Glauber dynamics of a lattice gas on the body-centred cubic lattice

Every site of the body-centred cubic lattice (each site has 8 neighbours) has a particle (●) or none (○). A configuration's weight has a factor 1/4 per bond with both ends occupied and 1/5 per particle. At rate 1 each site is redrawn given the rest. Bound the generator's least nonzero decay rate Δ, for all large periodic systems whose sides are multiples of 6 cells.

All bounds and ranges are rounded outwards (lower limits down, upper ones up). The percentage width comes from the printed bounds.

Dobrushin's bound. A one-site difference between two coupled copies heals at rate 1. It spreads to a neighbour no faster than its influence, the total variation by which it changes that neighbour's law. So Δ ≥ 1 − Σ influence. Throughout, outside neighbours are treated as independent, even if shared or adjacent, which only adds cases. A site's law, as one neighbour (the partner) changes, with one row for each value of its odds:
other neighbours | odds ●:○ without the partner | P(●) if the partner is ●, ○ | influence (decimals rounded up)
●●●●●●● | 1:81920 | 1/327681, 1/81921 | 0.0000092
●●●●●●○ | 1:20480 | 1/81921, 1/20481 | 0.000037
●●●●●○○ | 1:5120 | 1/20481, 1/5121 | 0.00015
●●●●○○○ | 1:1280 | 1/5121, 1/1281 | 0.00059
●●●○○○○ | 1:320 | 1/1281, 1/321 | 0.0024
●●○○○○○ | 1:80 | 1/321, 1/81 | 80/8667
●○○○○○○ | 1:20 | 1/81, 1/21 | 20/567
○○○○○○○ | 1:5 | 1/21, 1/6 | 5/42
Here 1 − (8·5/42) gives Δ ≥ 1/21.

Pairs. Minus the generator is a sum H of projectors hₓ = 1 − (conditional average over site x), which commute unless adjacent, so H² ≥ H + Σ{h,h′} over bonds. Also {h,h′} ≥ −c(h + h′), with c the two sites' maximal correlation given the rest. The largest distinct values:
their odds without each other | joint weights | c²
1:5, 1:5 | [[1,20], [20,100]] | 300²/(21·120·21·120) = 25/1764
So the largest c equals the largest influence, and this gains nothing on Dobrushin.

The coefficient of h may depend on the other sites, which h leaves alone. An exact check shows {h,h′} + ah + a′h′ ≥ 0 with these a, listed by the site's odds without its partner, for partner ●, ○:
1:81920 → −0.087, 5.44; 1:20480 → −0.756, 2.367; 1:5120 → −0.75, 1.245; 1:1280 → −0.66, 0.048; 1:320 → 0.14, 0.003; 1:80 → 0.25, 0.009; 1:20 → 0.355, 0.032; 1:5 → 0.542, 0.095
Over its bonds, a site's a add up, for example, to −8·0.087 = −0.696 amid ●●●●●●●●; 5.44 − 7·0.756 = 0.148 amid ●●●●●●●○; 2·2.367 − 6·0.75 = 0.234 amid ●●●●●●○○; 3·1.245 − 5·0.66 = 0.435 amid ●●●●●○○○; 6·0.009 + 2·0.355 = 0.764 amid ●●○○○○○○; 7·0.032 + 0.542 = 0.766 amid ●○○○○○○○; 8·0.095 = 0.76 amid ○○○○○○○○. The largest possible sum is 0.766, so Δ ≥ 0.234.

Clusters. A semidefinite program shares the products in H² among the bonds and the connected sets of k sites, so that each set's Σb{h,h′} + Σah is ≥ 0 for every boundary. Then Δ ≥ 1 − Σa, summed over the sets that contain a site.
k | shapes | boundary cases | Δ ≥ (each a constant) | Δ ≥ (each a depends on the neighbours) | unknowns in the latter | seconds
2 | 1 | 36 | 0.0476 | 0.240 | 16 | 0.06
3 | 1 | 288 | 0.101 | 0.268 | 55 | 0.7
4 | 3 | 2758 | 0.150 | 0.288 | 129 | 46
Without the positive products of non-neighbours, k = 4 gives 0.255.

Upper bound. Δ ≤ ⟨H²⟩/⟨H⟩ for any test function. Take Σεₓuₓ, with u = 1, 0 on ●, ○ and ε alternating in sign. With dₓ = hₓuₓ, the ratio is 1 + 2Σ_bonds Re(ε*ε′)⟨dd′⟩/Σ_sites |ε|²⟨d²⟩. Each average lies between its extremes over all boundary conditions of a surrounding patch:
patch | ⟨d²⟩ | ⟨dd′⟩ | Δ ≤
16 sites (0.09 s) | 0.056 to 0.139 | 0.0035 to 0.0149 | 0.799
20 sites (1 s) | 0.056 to 0.136 | 0.0035 to 0.0148 | 0.795
Per cell, the last is 1 + (−8·0.0035)/(0.136). So 0.288 ≤ Δ ≤ 0.795, a width of 64% of the upper bound.